Charge transfer with three strictly correlated electrons on 7 sites of a face-centred cubic lattice

A finite lattice model has three electrons, at most one per site. With coordinates in units of 1/√2, the sites are A (2,0,0), B (2,2,0), C (2,1,1), D (1,2,1), E (3,2,1), F (4,3,1), G (0,2,2). The Coulomb pair energy 36/r is rounded to w = 36, 25, 21, 18, 16, 15, 14, 12 at squared distances r² = 1, 2, 3, 4, 5, 6, 7, 9. For 0 ≤ x ≤ 0.8 the mean occupations are ρ = A 0.3, B 0.6, C 0.8 − x, D 0.5, E 0.6, F 0.2, G x. A plan is a mixture of configurations (lists of occupied sites) with these means, and V(x) is the least mean repulsion of any plan.

The pair energies are
   B  C  D  E  F  G
A 25 36 21 21 14 15
B    36 36 36 21 18
C       36 36 18 21
D          25 16 36
E             36 16
F                12

Lower bounds. For a potential u on the sites, let c be the least of repulsion minus summed u over the 35 configurations. Averaging over a plan gives V(x) ≥ c + Σ u_i ρ_i(x), a line of slope u_G − u_C. Each u below is optimal at the stated x, and a configuration that attains c is in brackets.
1. At x = 0, u = (22, 44, 52, 33, 33, 0, 0) has c = 97 − 118 = −21 (ABC) and Σuρ = 110.9 − 52x, so V ≥ 89.9 − 52x.
2. At x = 0.8, u = (7, 32, 24, 39, 19, 0, 17) has c = 58 − 56 = 2 (ABG) and Σuρ = 71.4 − 7x, so V ≥ 73.4 − 7x.
3. Lines 1 and 2 cross at x ≈ 0.37, where u = (2, 32, 32, 27, 27, 0, 0) has c = 67 − 56 = 11 (ADE) and Σuρ = 75.1 − 32x, so V ≥ 86.1 − 32x.
4. Lines 1 and 3 cross at x = 0.19, where u = (14, 44, 44, 33, 33, 0, 0) has c = 67 − 80 = −13 (ADE) and Σuρ = 102.1 − 44x, so V ≥ 89.1 − 44x.
5. Lines 2 and 3 cross at x ≈ 0.51, where u = (2, 27, 24, 34, 19, 0, 12) has c = 67 − 55 = 12 (ADE) and Σuρ = 64.4 − 12x, so V ≥ 76.4 − 12x.
6. Lines 3 and 4 cross at x = 0.25, where u = (8, 38, 38, 27, 33, 0, 0) has c = 67 − 68 = −1 (ADE) and Σuρ = 88.9 − 38x, so V ≥ 87.9 − 38x.
7. Lines 3 and 5 cross at x ≈ 0.49, where u = (2, 32, 29, 27, 24, 0, 0) has c = 67 − 53 = 14 (ADE) and Σuρ = 70.9 − 29x, so V ≥ 84.9 − 29x.

Upper bounds. At both ends, and wherever the highest line changes, a plan attains it:
x = 0: 0.2 ADE + 0.2 BCE + 0.2 BCF + 0.2 CDE + 0.1 ABC + 0.1 BCD costs 0.2·67 + 0.2·108 + 0.2·75 + 0.2·97 + 0.1·97 + 0.1·108 = 89.9.
Lines 1 and 4, x = 0.8/8 = 0.1: 0.3 ADE + 0.2 BCE + 0.2 BCF + 0.1 BCD + 0.1 BCG + 0.1 CDE costs 0.3·67 + 0.2·108 + 0.2·75 + 0.1·108 + 0.1·75 + 0.1·97 = 84.7.
Lines 4 and 6, x = 1.2/6 = 0.2: 0.3 ADE + 0.2 BCF + 0.2 BCG + 0.1 BCE + 0.1 BDE + 0.1 CDE costs 0.3·67 + 0.2·75 + 0.2·75 + 0.1·108 + 0.1·97 + 0.1·97 = 80.3.
Lines 6 and 3, x = 1.8/6 = 0.3: 0.3 ADE + 0.2 BCF + 0.2 BCG + 0.1 BDE + 0.1 BEG + 0.1 CDE costs 0.3·67 + 0.2·75 + 0.2·75 + 0.1·97 + 0.1·70 + 0.1·97 = 76.5.
Lines 3 and 7, x = 1.2/3 = 0.4: 0.3 ADE + 0.2 BCG + 0.2 BEG + 0.1 BCF + 0.1 BDE + 0.1 CDF costs 0.3·67 + 0.2·75 + 0.2·70 + 0.1·75 + 0.1·97 + 0.1·70 = 73.3.
Lines 7 and 5, x = 8.5/17 = 0.5: 0.3 ADE + 0.3 BEG + 0.2 BCG + 0.1 BDF + 0.1 CDF costs 0.3·67 + 0.3·70 + 0.2·75 + 0.1·73 + 0.1·70 = 70.4.
Lines 5 and 2, x = 3/5 = 0.6: 0.3 ADE + 0.2 BCG + 0.2 BEG + 0.1 BDF + 0.1 BFG + 0.1 DEG costs 0.3·67 + 0.2·75 + 0.2·70 + 0.1·73 + 0.1·51 + 0.1·77 = 69.2.
x = 0.8: 0.2 ADE + 0.2 BEG + 0.2 BFG + 0.2 DEG + 0.1 ABG + 0.1 BDG costs 0.2·67 + 0.2·70 + 0.2·51 + 0.2·77 + 0.1·58 + 0.1·90 = 67.8.
Mixing neighbouring plans attains it in between, so V is exact throughout. Its greatest sag below its end-to-end chord is 5.69, and relative to that the largest gap was 62% with 2 lines, 13% with 3, 8.1% with 4, 5.3% with 5 and 4.5% with 6.

At a kink two potentials are optimal, so their difference stops a combination of counts n from fluctuating:
x | slope | in every optimal plan
0.1 | −52 → −44 | n(AC) = 1
0.2 | −44 → −38 | n(EFG) = 1
0.3 | −38 → −32 | n(DFG) = 1
0.4 | −32 → −29 | n(CE) = 1
0.5 | −29 → −12 | 17n(G) + 12n(D) + 5n(AF) = 17, and also n(DG) = 1
0.6 | −12 → −7 | n(CEF) = 1
For any bias b between −29 and −12, V(x) − bx is least at x = 0.5.